A spin glass with local fields on the triangular lattice, repeating every 20 sites

The infinite triangular lattice consists of the integer points (x, y), with metric R² = x² + xy + y². Spins σ = ±1 have H = −Σ J σσ′ − Σ η σ, with bonds on the pairs at R² = 1. The couplings have periods (5,0) and (0,4). Counting x from 0 along each row, the rows y = 0 to 3 of a cell are abcde, fghij, klmno, pqrst. Two letters name a bond, which may cross into the next cell. Unless listed, J = 1 and η = 0.

Sample 1: J = −1 on aj, bf, et, fj; η = 1 on b, n, o; η = −2 on f, i.
Sample 2: J = −1 on bf, cs, dh, di, ej, gk, kp, lp, nr, ns, ot; η = −1 on p; η = 1 on l, s; η = −2 on e, m; η = 2 on a, d, i.
Sample 3: J = −1 on ds, dt, ep, lp, os; η = −1 on b; η = 1 on e; η = 2 on l.
Sample 4: J = −1 on bq, cg, fk, hl, ns; η = −1 on b, h; η = 1 on g; η = −2 on c; η = 2 on j.

Bound each sample's ground-state energy per cell, E₀, over all configurations of the infinite lattice.

Per cell, E = −S + 2W, where S is the sum of the strengths |J| and |η|, and W is that sum over the broken (positive) terms. A loop with a negative product of J, or a path [a…b] with a negative product of J and its two end fields, must break one of these terms. If such loops and paths are weighted so that those through each term add to at most its strength, their total weight is at most W. Those tried here repeat no letter, paths have at most 6 terms, and loops must close in the infinite lattice.

Sample 1 has S = 67. Its shortest candidates have 3 terms ([fo], [in], abf, aej, bfg, det, ept, fjo), and the best weights give W ≥ 5. Breaking ae, bf, et, fo, in in every cell would pay for these, but gives ajep no break. Allowing up to 4 terms (32 candidates) gives 7.
The certificate puts weight 1 on aej, bfg, det, fjo, [in], [baf], [fko]. So E₀ ≥ −67 + 2·7 = −53.
Setting σ = −1 on the whole cell breaks aj, bf, et, fj, b, n, o (a single letter is a field), so W = 7 and E₀ = −53. The shortest loops and paths proved 71% of W.

Sample 2 has S = 73. Its shortest candidates have 3 terms ([ae], [ap], [de], [di], [ei], [im], [lm], abf, aej, bfg, cdh, cds, crs, dei, eij, fgk, gkl, kot, kpt, lpq, mnr, nos, ost), and the best weights give W ≥ 15. Breaking ap, bf, ch, cs, di, ej, gk, im, kt, lm, lp, mn, os, e in every cell would pay for these, but gives cdhg no break. Allowing up to 4 terms (75 candidates) gives 16.
The certificate puts weight 1 on bfg, crs, cdh, gkl, kpt, lpq, mnr, ost, [ap], [de], [lm], [ins]; 1/2 on aej, eij, [ae], [di], [im], diet, [aqm], [dte]. So E₀ ≥ −73 + 2·16 = −41.
Setting σ = +1 on the whole cell breaks bf, cs, dh, di, ej, gk, kp, lp, nr, ns, ot, e, m, p, so W = 16 and E₀ = −41. The shortest loops and paths proved 94% of W.

Sample 3 has S = 64. Its shortest candidates have 3 terms (aep, cds, det, ept, klp, lpq, nos, ost), and the best weights give W ≥ 5. Breaking cd, de, ep, lp, os in every cell would pay for these, but gives chds no break. Allowing up to 4 terms (27 candidates) gives 6.
The certificate puts weight 1 on aep, cds, det, klp, nos, [bql]. So E₀ ≥ −64 + 2·6 = −52.
Setting σ = +1 on the whole cell breaks ds, dt, ep, lp, os, b, so W = 6 and E₀ = −52. The shortest loops and paths proved 83% of W.

Sample 4 has S = 67. Its shortest candidates have 3 terms ([bg], [gh], abq, bcg, bqr, cgh, fgk, fko, ghl, hlm, nos, nrs), and the best weights give W ≥ 6. Breaking bq, cg, fk, hl, ns, g in every cell would pay for these, but gives [bfj] no break. Allowing up to 4 terms (38 candidates) gives 8.
The certificate puts weight 1 on bqr, cgh, fgk, hlm, nrs, [baj], [cbg], [hij]. So E₀ ≥ −67 + 2·8 = −51.
Setting σ = −1 on the whole cell breaks bq, cg, fk, hl, ns, g, j, so W = 8 and E₀ = −51. The shortest loops and paths proved 75% of W.

All this took 0.3 s, with the cell's loops and paths already listed.